Certifying the spin gap of the cation of 2-pyridone in the Pariser–Parr–Pople model

The neutral parent is C₅H₅NO, with the SMILES O=C1C=CC=CN1. Its seven heavy atoms, numbered in that order, have one π orbital each, and the seven bonds are 1–2–…–7 and 2–7. The Hamiltonian is H = −t Σ hᵢⱼ + Σ εᵢnᵢ + U Σ nᵢ↑nᵢ↓ + Σ Vᵢⱼ(nᵢ − zᵢ)(nⱼ − zⱼ), where hᵢⱼ = Σσ (c†ᵢσ cⱼσ + h.c.) hops along a bond. Here t = 2.4 eV and U = 11.13 eV. The site energy εᵢ is −4 eV on oxygen 1, −10 eV on nitrogen 7, and 0 elsewhere. The core charge zᵢ is 2 on atom 7, and 1 elsewhere. The geometry is idealized as flat, with bonds of 1.4 Å, regular rings and radial bonds from the rings. The last sum has each pair of atoms once. At r Å apart, Vᵢⱼ is the Mataga–Nishimoto form U/(1 + Ur/14.4) rounded to 0.01 eV, which at the shortest distances gives 5.35 eV at 1.40 Å, 3.87 eV at 2.425 Å and 3.52 eV at 2.80 Å.

For seven π electrons in this finite lattice model, E(S) is the lowest energy with total spin S. Which spin lies lowest, and by how much?

Bounds are rounded outwards (lower ones down, upper ones up, after a tiny safety margin that can shift even round values). Gaps and percentages come from the rounded numbers.

The Hückel levels are −11.135, −5.208, −3.794, −1.922, 1.007, 2.648 and 4.405 eV, so seven free electrons leave an open shell, with one in the orbital at −1.922 eV. Atom by atom, the frontier orbital is (0.36, −0.31, −0.56, −0.13, 0.45, 0.49, −0.05) at −1.922 eV.

S | multiplets | free electrons | E(S) ≤ (numerical eigenvector)
1/2 | 784 | −42.20 | −28.013
3/2 | 392 | −37.40 | −24.656
5/2 | 48 | −29.54 | −20.707
7/2 | 1 | −14.00 | −13.999

The trial states suggest Δ = E(3/2) − E(1/2) ≈ 3.357 eV, but a positive lower bound on Δ needs a lower bound on E(3/2) above −28.013 eV. We minimize ⟨H⟩ over moments for which ⟨A†B⟩ is a positive semidefinite matrix, and verify the dual solution in interval arithmetic. The sector enters as ⟨A†Z⟩ = 0 for Z = Σnᵢ − 7 and the total Sᶻ − S and S⁺, which annihilate a multiplet's top state. Rung 0 draws A and B from 1, cᵢσ, nᵢ, nᵢ↑nᵢ↓, cᵢ↑cᵢ↓ and the spins Sᵢ, and each later rung adds a family, all together with adjoints, spin-rotated images and i ↔ j.

rung | added | moments | seconds | E(1/2) ≥ | E(3/2) ≥ | Δ ≥ | Δ ≤
0 | – | 294 and 294 | 0.2 | −34.943 | −30.136 | −2.123 | 10.287
1 | nᵢ↓cᵢ↑ on the 7 atoms | 420 and 420 | 0.3 | −29.976 | −26.846 | 1.167 | 5.320
2 | c†c and cc on all 21 pairs (the D, Q and G conditions) | 2100 and 2100 | 33 | −28.261 | −24.764 | 3.249 | 3.605
3 | Sᶻᵢcⱼ↑ + S⁻ᵢcⱼ↓ on the 7 bonds | 2392 and 2392 | 43 | −28.247 | −24.763 | 3.250 | 3.591
4 | nᵢcⱼ↑ on the 7 bonds | 2940 and 2940 | 57 | −28.227 | −24.757 | 3.256 | 3.571
5 | c†ⱼ↓cᵢ↑cᵢ↓ on the 7 bonds | 3680 and 3680 | 72 | −28.187 | −24.747 | 3.266 | 3.531

Rung 1 is the first to prove Δ > 0, and the last bracket is 7.9% as wide as the expected gap. For the other spins, rung 0 without the condition on S⁺ gives E(S) ≥ −24.092 eV for all S ≥ 5/2. So the ground state is a doublet, and these bounds put every other spin at least 3.266 eV higher. Here the sectors are small enough for verified Cholesky factorizations of H − E. With the numerical eigenvectors they give −28.0140 ≤ E(1/2) ≤ −28.0139 eV and −24.6570 ≤ E(3/2) ≤ −24.6569 eV, so 3.3569 ≤ Δ ≤ 3.3571 eV. The differences of each rung's two lower bounds, 3.130, 3.497, 3.484, 3.470 and 3.440 eV from rung 1 on, are only estimates. At rung 2, a rotation-invariant mixture with only ⟨S²⟩ ≥ 15/4 has 854 moments and gives E(3/2) ≥ −26.027 eV, a loss of 1.263 eV. Keeping Sᶻ = 3/2 but dropping the condition on S⁺ gives −24.766 eV, a loss of 0.002 eV.

Some uncertified moments at rung 5, beside the trial states', are:

moment | S = 1/2, optimum | S = 1/2, trial | S = 3/2, optimum | S = 3/2, trial
⟨Sᶻ₁⟩ | 0.331 | 0.336 | 0.358 | 0.357
⟨Sᶻ₂⟩ | −0.061 | −0.060 | −0.024 | −0.044
⟨Sᶻ₃⟩ | 0.117 | 0.120 | 0.318 | 0.332
⟨Sᶻ₄⟩ | −0.029 | −0.035 | 0.302 | 0.323
⟨Sᶻ₅⟩ | 0.078 | 0.078 | 0.102 | 0.085
⟨Sᶻ₆⟩ | 0.012 | 0.008 | 0.193 | 0.183
⟨Sᶻ₇⟩ | 0.052 | 0.054 | 0.250 | 0.264
⟨h₁₂⟩ | 1.064 | 1.067 | 0.955 | 0.989
⟨h₂₃⟩ | 1.033 | 1.043 | 0.989 | 1.014
⟨h₂₇⟩ | 0.950 | 0.942 | 0.954 | 0.968
⟨h₃₄⟩ | 1.200 | 1.213 | 0.378 | 0.309
⟨h₄₅⟩ | 1.194 | 1.206 | 0.871 | 0.866
⟨h₅₆⟩ | 1.173 | 1.185 | 1.136 | 1.200
⟨h₆₇⟩ | 1.207 | 1.228 | 0.644 | 0.630
electrons per orbital at −5.208 | 1.608 | 1.613 | 1.393 | 1.401
electrons per orbital at −3.794 | 1.874 | 1.884 | 1.505 | 1.495
electrons per orbital at −1.922 | 1.325 | 1.335 | 1.214 | 1.235
electrons per orbital at 1.007 | 0.222 | 0.206 | 0.860 | 0.873
electrons per orbital at 2.648 | 0.108 | 0.096 | 0.232 | 0.207